Is there a gap in a qubit chain with the moves 0101 ↔ 1010, 0110 ↔ 1001 and 1011 ↔ 1110?

Each site of an infinite chain has the states |0⟩, |1⟩, and H = Σhᵢ, where hᵢ acts on 4 consecutive sites as P₁ + P₂ + P₃ + 2P₄, with orthogonal projectors on
P₁: 3|0101⟩ − |1010⟩
P₂: |0110⟩ − 2|1001⟩
P₃: 2|1011⟩ − 3|1110⟩
P₄: the span of |0010⟩, |1101⟩
Bound Δ, the infimum of the positive spectrum over all finite defects and domain walls between zero-energy states.

All bounds are rounded outwards (lower ones down, upper ones up). The percentage width comes from the printed bounds, as does the percentage after “at least”, which is rounded down.

The moves conserve the count N(1). Up to period 3, the repeating patterns on which no term acts are 0 and 1.

Upper bounds. H maps a finite defect in such patterns only to other shapes and positions of it, and any positive level among these is at least Δ (z is the Bloch phase per step, tried at ±1). A search of hundreds of defects for low levels gave these examples:
- …111 0 111… only hops, in steps of 2. On it 13H = 39 − 6z − 6z⁻¹. At z = 1 this is 27/13.
- …000 1 000… cannot move. On it H = 2.
- …000 11 000… and …000 1001 000… form a closed class, which stays in place. On it 5H = [[1,−2], [−2,24]]. Here the lowest level is (25 − √545)/10 ≤ 0.165477.

On 5 sites, h₁+h₂ splits the strings on which it acts into connected classes. Those with the lowest nonzero levels are:
00101 01010 10100: [[29,−3,0], [−3,10,−3], [0,−3,1]]/10, characteristic polynomial 100x³ − 400x² + 311x − 2, eigenvalues 0.00648, 1.05, 2.95
01011 01110 10101 11010: [[157,−60,−39,0], [−60,90,0,0], [−39,0,130,−39], [0,0,−39,273]]/130, characteristic polynomial 1300x⁴ − 6500x³ + 10963x² − 7149x + 1458, eigenvalues 0.376, 0.869, 1.57, 2.18
01100 10010: [[1,−2], [−2,14]]/5, characteristic polynomial 5x² − 15x + 2, eigenvalues (15 − √185)/10, (15 + √185)/10
10111 11101: [[4,−6], [−6,35]]/13, characteristic polynomial 13x² − 39x + 8, eigenvalues (39 − √1105)/26, (39 + √1105)/26
11011 11110: [[30,−6], [−6,9]]/13, characteristic polynomial 13x² − 39x + 18, eigenvalues (39 − 3√65)/26, (39 + 3√65)/26

On 7 sites, h₁+h₂+h₃+h₄ has these lowest classes:
0000101 0001010 0010100 0101000 1010000: [[29,−3,0,0,0], [−3,30,−3,0,0], [0,−3,30,−3,0], [0,0,−3,10,−3], [0,0,0,−3,1]]/10, eigenvalues 0.00655, 1.05, 2.56, 2.97, …
0000110 0001001 (and 2 more with this spectrum): [[1,−2], [−2,14]]/5, characteristic polynomial 5x² − 15x + 2, eigenvalues (15 − √185)/10, (15 + √185)/10
0001011 0001110 0010101 0011010 0100110 0101001 1010001: [[417,−60,−39,0,0,0,0], [−60,90,0,0,0,0,0], [−39,0,507,−39,0,−39,0], [0,0,−39,299,−52,0,0], [0,0,0,−52,130,−52,0], [0,0,−39,0,−52,234,−39], [0,0,0,0,0,−39,13]]/130, eigenvalues 0.0419, 0.609, 0.751, 1.94, …
0001100 0010010: [[1,−2], [−2,24]]/5, characteristic polynomial 5x² − 25x + 4, eigenvalues (25 − √545)/10, (25 + √545)/10
0110001 1000110 1001001: [[1,0,−2], [0,1,−2], [−2,−2,18]]/5, characteristic polynomial (5x − 1)(5x² − 19x + 2), eigenvalues (19 − √321)/10, 1/5, (19 + √321)/10
1011000 1100100 1110000: [[33,−26,−30], [−26,182,0], [−30,0,45]]/65, characteristic polynomial 65x³ − 260x² + 217x − 18, eigenvalues 0.0931, 1.04, 2.87

Lower bounds. Let εₘ be the least nonzero level of m consecutive terms with open ends. Terms more than 3 apart commute, so their products are ≥ 0, and ‖h‖ ≤ 2. Squaring the block and adding its translates, as Knabe did, then gives Δ ≥ (mεₘ − 3² × 2)/(m − 3), which no length below makes positive. More flexibly, a semidefinite program makes Σᵢⱼhᵢhⱼ/(m − |i − j|) − γΣhᵢ/m + Y⊗1 − 1⊗Y ≥ 0 on the block, where Y acts on the excited states of m − 1 terms, within each class of strings that they connect. Over all translates Y cancels and only distant products are missing, so H² ≥ γH and Δ ≥ γ.
m | largest matrix | εₘ ≥ | in the class of | unknowns in Y | γ | seconds
4 | 15 | 0.00654 | 0000101 | 125 | fails (≈ −0.60) | 0.08
5 | 31 | 0.00654 | 00000101 | 473 | 0.0627 | 0.3
6 | 59 | 0.00654 | 000000101 | 1914 | 0.1595 | 3
7 | 118 | 0.00654 | 0000000101 | 7612 | 0.165476 | 69
8 | 220 | 0.00654 | 00000000101 | – | not run | 0.3

What mattered at m = 6. Each version of that inequality is limited by a worst block state (uncertified), whose products at distance 0, 1, … add up to about the best γ, in units of its energy. With Y = 0 it has 49, 5, <1, 45, 1, <1% of its energy on successive terms, whereas Y forces equal shares.
version | % of its energy in the leading parts of h | products by distance | γ
Y = 0 | P₁: 52, P₂: 46, P₄: 2, the rest: <1 | 1.019, −0.260, 0.026, −1.540, 0.012, 0.001 | none
no products beyond distance 3 | P₂: 86, P₄: 14, the rest: <1 | 1.136, −0.487, −0.474, −0.182 | none
full | P₂: 86, P₄: 14, the rest: <1 | 1.143, −0.618, −0.520, 0.080, ≈0, 0.075 | 0.1595

So 0.165476 ≤ Δ ≤ 0.165477, a width of under 0.001% of the upper bound. The level ε₈ ≤ 0.00655, with 33, 66, 1, ≈0, ≈0, ≈0, ≈0, ≈0% of its energy on successive terms, lies at least 96% below Δ: the ends put it inside the bulk gap.